Two atoms in a one-dimensional trap with a point barrier

Atoms A and B of masses 4 and 1 move on a continuous line, each in a harmonic trap with ħ = ω = 1, at whose centre sits a fixed point barrier C. Pairs repel by gδ(x − x′), with g(AB) = 1, g(AC) = 0.5 and g(BC) = 10. E is the third level of odd parity.

Bounds are rounded outwards (lower ones down, upper ones up). Gaps come from the printed numbers.

In mass-scaled coordinates this is a plane oscillator, where a pair of reduced mass μ makes a δ line of strength γ = g√μ: 1√(4/5) = 0.89443 for AB, 0.5√4 = 1.0000 for AC and 10√1 = 10.000 for BC. Each ordering fills a wedge of angle φ, with cos²φ = (4/5) × 4/4² = 1/5 (63.435°) for BAC, cos²φ = (4/5) × 1/1² = 4/5 (26.565°) for ABC and φ = 90° for ACB. Free levels are 2, 2, 4, 4, 4, 4, 6, 6, …, and hard cores on all three pairs give 3 + 180°/90.000° in ACB, so 4 ≤ E ≤ 5.

Weinstein weakens each line by letting it act on only n Hermite modes. With G their free resolvent, each negative eigenvalue of 1/γ + G(ε) is a level lifted above ε. One mode for each line lifts this level by less than 0.01.

Rayleigh–Ritz with polynomials in each wedge's polar coordinates gives upper bounds. Gaps are relative to the shift from 4, about 0.392.
n | trial functions | lower | upper | gap | time
1 | hard cores | 4.00 | 5.00 | 255% | 0.13 s
2 | 18 | 4.39 | 4.74 | 89% | 0.17 s
4 | 60 | 4.39210 | 4.39231 | 0.054% | 0.22 s
8 | 126 | 4.392182 | 4.392196 | 0.0036% | 0.38 s
16 | 270 | 4.3921928 | 4.3921949 | 0.00054% | 0.88 s
32 | 432 | 4.39219442 | 4.39219481 | 9.9×10⁻⁵% | 2.4 s
So 4.39219442 ≤ E ≤ 4.39219481. Eight modes give 4.254 without AB (whose trial ⟨V⟩ is 0.051), 4.050 without AC (whose trial ⟨V⟩ is 0.220) and 4.004 without BC (whose trial ⟨V⟩ is 0.007).

The same methods enclose the other low levels of this symmetry.
level | free | bounds (lower at n = 8) | all cores hard
lowest | 2 | [2.463298, 2.463304] | 1 + 180°/90.000° ≈ 3.000 in ACB
second | 2 | [3.099587, 3.099613] | 1 + 180°/63.435° ≈ 3.838 in BAC
fourth | 4 | [4.500769, 4.500772] | 1 + 360°/90.000° ≈ 5.000 in ACB
fifth | 4 | [5.024213, 5.024286] | 3 + 180°/63.435° ≈ 5.838 in BAC
sixth | 4 | [5.176641, 5.176665] | 1 + 360°/63.435° ≈ 6.675 in BAC

Scaling all couplings:
g(AB), g(AC), g(BC) | lower at n = 16 | upper
0.1, 0.05, 1 | 4.0513233 | 4.0513234
0.5, 0.25, 5 | 4.2276490 | 4.2276497
2, 1, 20 | 4.5972717 | 4.5972763
10, 5, 100 | 4.9090692 | 4.9090724